Three proposed lower bounds for three attracting masses, 3, 5 and 9

In the 3D continuum (ħ = 1), three particles with masses 3, 5 and 9 have
H = p₁²/6 + p₂²/10 + p₃²/18 − 3/r₁₂ − 2/r₁₃ − 3/r₂₃.
E is the bottom of the spectrum at zero total momentum.
Test these claims.
(a) Pair 23 has at least −405/28, and particle 1, with reduced mass 42/17, is bound best when the pair is one point, so E ≥ −405/28 − (42/17)·5²/2.
(b) The local energy of exp(−45r₁₂/16 − 9r₁₃/4 − 135r₂₃/28) is at least its value for a large triangle, where the 1/r terms vanish and no cosine exceeds 1: E ≥ (−135/16 − 9/2 − 405/28 − 135/16 − 1215/112 − 135/28)/4.
(c) E is concave in the inverse masses and couplings, so they may be replaced by their means, 29/135 and 8/3. Hall and Post's bound then gives E ≥ −(9/8)·(8/3)²/(29/135).

Final and intermediate bounds are rounded outwards (lower ones down, upper ones up) unless marked otherwise, with their coefficients rounded in the safe direction. Gaps come from the printed bounds.

1. A trial state. Any state's mean energy bounds E from above. Put r₁₂ = x + y, r₁₃ = x + z, r₂₃ = y + z, with volume r₁₂r₁₃r₂₃ dx dy dz. For the weight exp(−αx − βy − γz), let Π = αβγ. In units of 1/Π³, the overlap (the integral of 1) is 2(α + β + γ)(αβ + αγ + βγ) − 4Π, and the integral of 1/r₁₂ is 2α²β² + (α + β + γ)Π. By parts, ψ = e^(−F) has ⟨p²⟩ = ⟨∇²F⟩/2. Take ψ = exp(−r₁₂/2 − r₁₃/2 − r₂₃).
ψ² has (α, β, γ) = (2, 3, 3), Π = 18 and overlap 2·8·21 − 4·18 = 264. 1/r₁₂ gives 2·6² + 144 = 216, 1/r₁₃ gives 2·6² + 144 = 216 and 1/r₂₃ gives 2·9² + 144 = 306.
Then p₁² gives (1/2)·216 + (1/2)·216 = 216, p₂² gives (1/2)·216 + 306 = 414 and p₃² gives (1/2)·216 + 306 = 414. The kinetic energy is (1/6)·216 + 0.1·414 + (1/18)·414 = 100.4 and the net attraction is 3·216 + 2·216 + 3·306 = 1998.
Multiplying the exponents by λ gives ⟨H⟩ ≤ 0.38031λ² − 7.5681λ. At λ ≈ 9.950, E ≤ −7.5681²/(4·0.38031) ≤ −37.65.

2. A bound that holds. Each of these momenta is conjugate to its pair's separation, and is squared using p₁ + p₂ + p₃ = 0:
k₁₂ = 2p₁/3 − p₂/3, k₁₂² = 2p₁²/3 + p₂²/3 − 2p₃²/9
k₁₃ = 3p₁/4 − p₃/4, k₁₃² = 3p₁²/4 − 3p₂²/16 + p₃²/4
k₂₃ = p₂/2 − p₃/2, k₂₃² = −p₁²/4 + p₂²/2 + p₃²/2
The kinetic energy is at least 0.17k₁₂² + 4k₁₃²/35 + 68k₂₃²/525, term by term:
p₁²: (2/3)·0.17 + (3/4)(4/35) − (1/4)(68/525) = 1/6
p₂²: (1/3)·0.17 − (3/16)(4/35) + (1/2)(68/525) = 0.1
p₃²: −(2/9)·0.17 + (1/4)(4/35) + (1/2)(68/525) = 1/18
As ak² − g/r ≥ −g²/(4a), E ≥ −(9/0.17 + 4/(4/35) + 9/(68/525))/4 = −10705/272 ≥ −39.36.

3. The claims.
(a) comes to −45.35 (rounded down), and is sound. In Jacobi coordinates the kinetic energy has no cross term, and at fixed r₂₃ the outer part can be shared as 3 : 2 between two atoms.
(b) comes to −12.88 (rounded down), and is false: the trial state lies at least 24.77 below it. Those exponents are half the cusp values, so −3/(2r₁₂) − 1/r₁₃ − 3/(2r₂₃) is left over and the local energy has no lower bound.
(c) comes to −37.25 (rounded down), and is false: the trial state lies at least 0.4 below it. Concavity runs the other way: the symmetric system is the mean of the six relabellings of this one, so its energy is at least E.

Result: −39.36 ≤ E ≤ −37.65. Relative to the trial state's total binding, 37.65, the gaps are 4.5% (shared kinetic energy) and 20.5% (claim (a)).